The best order of 7 unequal line charges in a linear harmonic trap

7 classical particles move on the x axis: 4 of kind A (charge q = 1, trap energy 0.5x²), 2 of kind B (charge q = 6, trap energy 3x²) and 1 of kind C (charge q = 9, trap energy 4.5x²). A pair at distance r adds −qq′ ln r. Find the order in the ground state, and enclose its energy E₀.

Bounds, including the cost of other orders, are rounded outwards (lower ones down, upper ones up), and the closest rival's energy down and its slack up. Percentages come from the printed bounds.

Clusters first. Write each trap energy as kx²/2. The k total 25, so Lagrange's identity bounds the trap energy below by Σ_pairs kk′r²/50, and each pair can be minimized alone.
pair | number | energy | best r | minimum
AA | 6 | (1/50)r² − ln r | 5 | −1.1094
AB | 8 | (3/25)r² − 6 ln r | 5 | −6.6566
AC | 4 | (9/50)r² − 9 ln r | 5 | −9.9849
BB | 1 | (18/25)r² − 36 ln r | 5 | −39.9398
BC | 2 | (27/25)r² − 54 ln r | 5 | −59.9096
So E₀ ≥ −259.61. The sum of a triple's three such pair energies has the minimum (certified as below) AAA −2.982 (×4), ABA −13.766 (×12), ACA −20.380 (×6), ABB −50.478 (×4), ACB −73.340 (×8), BCB −144.420 (×1). Each pair lies in 5 triples, and dividing the total by 5 gives E₀ ≥ −246.50. The 35 clusters of 4, divided by 10, give −235.15. The 21 clusters of 5, divided by 10, give −226.24.

In a fixed order each pair energy is convex in x′ − x, so it lies above its tangent at trial positions, a constant force qq′/r. The particles then decouple. With G the net force on one from the others, minimizing kx²/2 − Gx gives E ≥ E_trial − Σ (kx − G)²/(2k) for that whole order. Take AABCBAA at −5.8, −4.9, −3.1, 0, 3.1, 4.9, 5.8. For each later particle, a row gives the distance, the pair energy and the force on that particle.
A₁ | 0.9, 0.1054, 1.111 | 2.7, −5.9595, 2.222 | 5.8, −15.8207, 1.552 | 8.9, −13.1163, 0.674 | 10.7, −2.3702, 0.093 | 11.6, −2.451, 0.086
A₂ | 1.8, −3.5267, 3.333 | 4.9, −14.3031, 1.837 | 8, −12.4766, 0.75 | 9.8, −2.2824, 0.102 | 10.7, −2.3702, 0.093
B₃ | 3.1, −61.0957, 17.419 | 6.2, −65.6838, 5.806 | 8, −12.4766, 0.75 | 8.9, −13.1163, 0.674
C₄ | 3.1, −61.0957, 17.419 | 4.9, −14.3031, 1.837 | 5.8, −15.8207, 1.552
B₅ | 1.8, −3.5267, 3.333 | 2.7, −5.9595, 2.222
A₆ | 0.9, 0.1054, 1.111
particle | G | kx | slack
A₁ | −5.738 | −5.8 | 0.00192
A₂ | −5.004 | −4.9 | 0.00541
B₃ | −19.094 | −18.6 | 0.0203
C₄ | 0 | 0 | 0
B₅ | 19.094 | 18.6 | 0.0203
A₆ | 5.004 | 4.9 | 0.00541
A₇ | 5.738 | 5.8 | 0.00192
The rows' pair energies sum to −39.6123 − 34.959 − 152.3724 − 91.2195 − 9.4862 + 0.1054, and the trap adds 115.3100. The minimum for AABCBAA is therefore in [−212.290, −212.234].

trial for AABCBAA | lower | upper | gap/(Σ_pairs qq′)
equal spacing 1.9 from −5.7, matched to the equilibrium | −284 | −183 | 43%
equilibrium rounded to 0.1 | −212.290 | −212.234 | 0.024%
equilibrium rounded to 0.01 | −212.2566 | −212.2545 | 0.00090%
equilibrium rounded to 0.001 | −212.255089 | −212.255073 | 6.8×10⁻⁶%
Here Σ_pairs qq′ = 234. Measured from the final upper bound, the cluster bounds leave 20%, 15%, 9.8% and 6.0%.

The closest rival, AAABCBA, taken at −5.88, −5.06, −4.33, −2.66, 0.43, 3.62, 5.66, has the unbalanced forces 0.007, −0.014, 0.007, −0.013, −0.087, 0.077, 0.003, so it can't go below its energy less its slack, −211.986 − 0.002 = −211.988. Certifying all 54 orders (up to reflection) at their equilibria, in interval arithmetic, took 0.09 s. The table has the lowest 14 and the highest two.
rank | order | spacings | E, at least
1 | AABCBAA | 0.87, 1.80, 3.13, 3.13, 1.80, 0.87 | −212.255079
2 | AAABCBA | 0.82, 0.73, 1.67, 3.09, 3.20, 2.04 | −211.986
3 | AABCABA | 0.87, 1.80, 3.13, 2.02, 1.66, 2.02 | −211.892
4 | AABACBA | 0.86, 1.79, 1.61, 2.00, 3.19, 2.04 | −211.825
5 | AAACBBA | 0.83, 0.76, 2.16, 3.06, 2.67, 2.02 | −211.633
6 | AABBCAA | 0.86, 1.79, 2.62, 3.08, 2.31, 0.90 | −211.555
7 | ABACABA | 2.02, 1.65, 2.01, 2.01, 1.65, 2.02 | −211.526
8 | AAABCAB | 0.82, 0.73, 1.67, 3.08, 2.05, 1.71 | −211.292
9 | ABAACBA | 2.01, 1.57, 0.64, 1.93, 3.19, 2.04 | −211.284
10 | AABACAB | 0.86, 1.78, 1.61, 1.99, 2.04, 1.71 | −211.13
11 | AACABBA | 0.89, 2.31, 2.00, 1.55, 2.65, 2.02 | −211.12
12 | AAAABCB | 0.80, 0.69, 0.66, 1.58, 3.06, 3.28 | −211.11
13 | AACBABA | 0.90, 2.31, 3.06, 1.55, 1.61, 2.01 | −211.11
14 | AAABACB | 0.81, 0.73, 1.65, 1.58, 1.98, 3.28 | −211.09
53 | BAAAABC | 1.54, 0.57, 0.54, 0.56, 1.41, 3.11 | −207.35
54 | BBAAAAC | 2.70, 1.41, 0.55, 0.54, 0.58, 1.93 | −207.31
The first equilibrium's energy is at most −212.255078. So −212.255079 ≤ E₀ ≤ −212.255078, and the ground state is AABCBAA. Any inequivalent order costs at least 0.26 more, about 0.11% of Σ_pairs qq′.